The ground-state spin of Cr₁₀ as a supertetrahedron

All 10 sites are Cr³⁺ (s = 3/2). H = Σ J Sᵢ·Sⱼ over 24 bonds (model values, cm⁻¹):
J = 20 on 1–5, 1–6, 1–7, 2–5, 2–8, 2–9, 3–6, 3–8, 3–10, 4–7, 4–9, 4–10
J = 8 on 5–6, 5–7, 5–8, 5–9, 6–7, 6–8, 6–10, 7–9, 7–10, 8–9, 8–10, 9–10
Without diagonalizing, which total spin from 0 to 15 has the least energy E(S)? M is the total Sᶻ.

Bounds are rounded outwards (lower ones down, upper ones up). Differences and the percentage come from the printed bounds.

Lieb–Mattis fails on the loop 1–5–6–1, with its 3 antiferromagnetic bonds. A best collinear state turns 5…10 down and frustrates 12 bonds, for an energy −756 + 2×216 = −324 and |M| = 3.

S(A) sums the spins on the sites A, and a ⊗ b → c gives the sizes of two spins and of their sum. In a coupled state Sᵢ acts as gᵢS(A) (projection theorem), with g = 1 at first. Joining A to B adds the energy K times the product S(A)·S(B), where K = Σ J gᵢgⱼ over the bonds between them:
  Align S(1,3) to 3: g = 1/2.
  Align S(2,4) to 3: g = 1/2.
  Align S(5,10) to 3: g = 1/2.
  Align S(7,8) to 3: g = 1/2.
  S(2,4) with S₉, 3 ⊗ 3/2 → 3/2: product (3.75 − 12 − 3.75)/2 = −6, K = 2×20×(1/2) = 20, energy −120; g scales by (12 − 6)/3.75 = 8/5 and −3/5.
  S(5,10) with S(7,8), 3 ⊗ 3 → 4: product (20 − 12 − 12)/2 = −2, K = 4×8×(1/2)×(1/2) = 8, energy −16; g scales by 1/2 and 1/2.
  S(1,3) with S₆, 3 ⊗ 3/2 → 3/2: product (3.75 − 12 − 3.75)/2 = −6, K = 2×20×(1/2) = 20, energy −120; g scales by (12 − 6)/3.75 = 8/5 and −3/5.
  S(1,3,6) with S(2,4,9), 3/2 ⊗ 3/2 → 3: product (12 − 3.75 − 3.75)/2 = 2.25, K = 0, energy 0; g scales by 1/2 and 1/2.
  S(1,2,3,4,6,9) with S(5,7,8,10), 3 ⊗ 4 → 1: product (2 − 12 − 20)/2 = −15, K = 8×20×(1/4)×(2/5) + 8×8×(−3/10)×(1/4) = 11.2, energy −168.
So min E ≤ −2×120 − 16 − 168 = −424, with S = 1. A matrix-product state certifies E(1) ≤ −458.44. Any sector with a lower bound above that is out.

Split H − 90M into solvable pieces and their symmetry images, whose minima add up to a lower bound. M′ is a piece's own M:
  4 S₅·S(1,2) − 10M′ is least at 3/2 ⊗ 3 → 3/2: 4×(−6) − 10×(3/2) = −39; likewise S₆·S(1,3), S₇·S(1,4), S₈·S(2,3), S₉·S(2,4) and S₁₀·S(3,4)
  4 S(1,5,6)² − 20M′ is least at spin 3/2: 4×3.75 − 20×(3/2) = −15 [12 images]
Bonds in several pieces get their full J: 2×8 + 4 = 20 on 1–5 (and bonds equivalent by symmetry). The pieces' fields total 3×20 + 3×10 = 90 on 1, 2, 3, 4; 4×20 + 10 = 90 on 5…10. Subtract the squares' s(s+1) terms, 540. The sum is −6×39 − 12×15 − 540 = −954, so at M = S, E(S) ≥ −954 + 90S. That reaches −458.44 at S ≈ 5.51, and excludes S ≥ 6.

A moment bound minimizes ⟨H⟩ requiring only ⟨O†O⟩ ≥ 0 for spin polynomials O of a given degree (at degree 3, scalars and vectors on connected sites), and that S² acts as S(S+1) in the moments used. Optimality adds two facts about a sector's lowest state: ⟨[H, Sᵢ·Sⱼ×Sₖ]⟩ = 0, and ⟨[O, [H, O]]⟩ ≥ 0 for O = Σ c Sᵢ·Sⱼ. Certified bounds on E(S) (costs are for S = 1), with a dash where one wasn't run:
S | multiplets | degree 1 (5 moments, <0.1 s) ≥ | degree 2 (69, <0.1 s) ≥ | + optimality (69, 0.2 s) ≥ | + degree 3 (543, 1 s) ≥ | trial ≤
0 | 4269 | −545.45 | −468.96 | −468.32 | −460.51 | −453.85
1 | 11,925 | −554.72 | −468.99 | −468.82 | −462.57 | −458.44
2 | 17,225 | −553.95 | −464.87 | −464.50 | −458.98 | −454.56
3 | 19,425 | −545.67 | −452.98 | – | – | –
4 | 18,657 | −515.01 | −413.12 | – | – | –
5 | 15,753 | −465.01 | −360.08 | – | – | –
The spins not listed are already excluded.

Degree 1 removes none; degree 2 removes S = 3, 4 and 5; optimality removes none; degree 3 removes none. E(1) is enclosed to 4.13 cm⁻¹ (0.90% of 458.44). The bounds don't decide among S = 0, 1 and 2. The trial energy for S = 2 is 3.88 cm⁻¹ above that for 1, and E(2) is enclosed to 4.42. The collinear 3 is ruled out.

Uncertified mean ⟨Sᶻᵢ⟩ at M = S = 1 in the last relaxation (trial state in brackets): −0.58 (−0.63) on {1,2,3,4}, 0.55 (0.59) on {5…10}. Over all sites they add up to M, apart from rounding.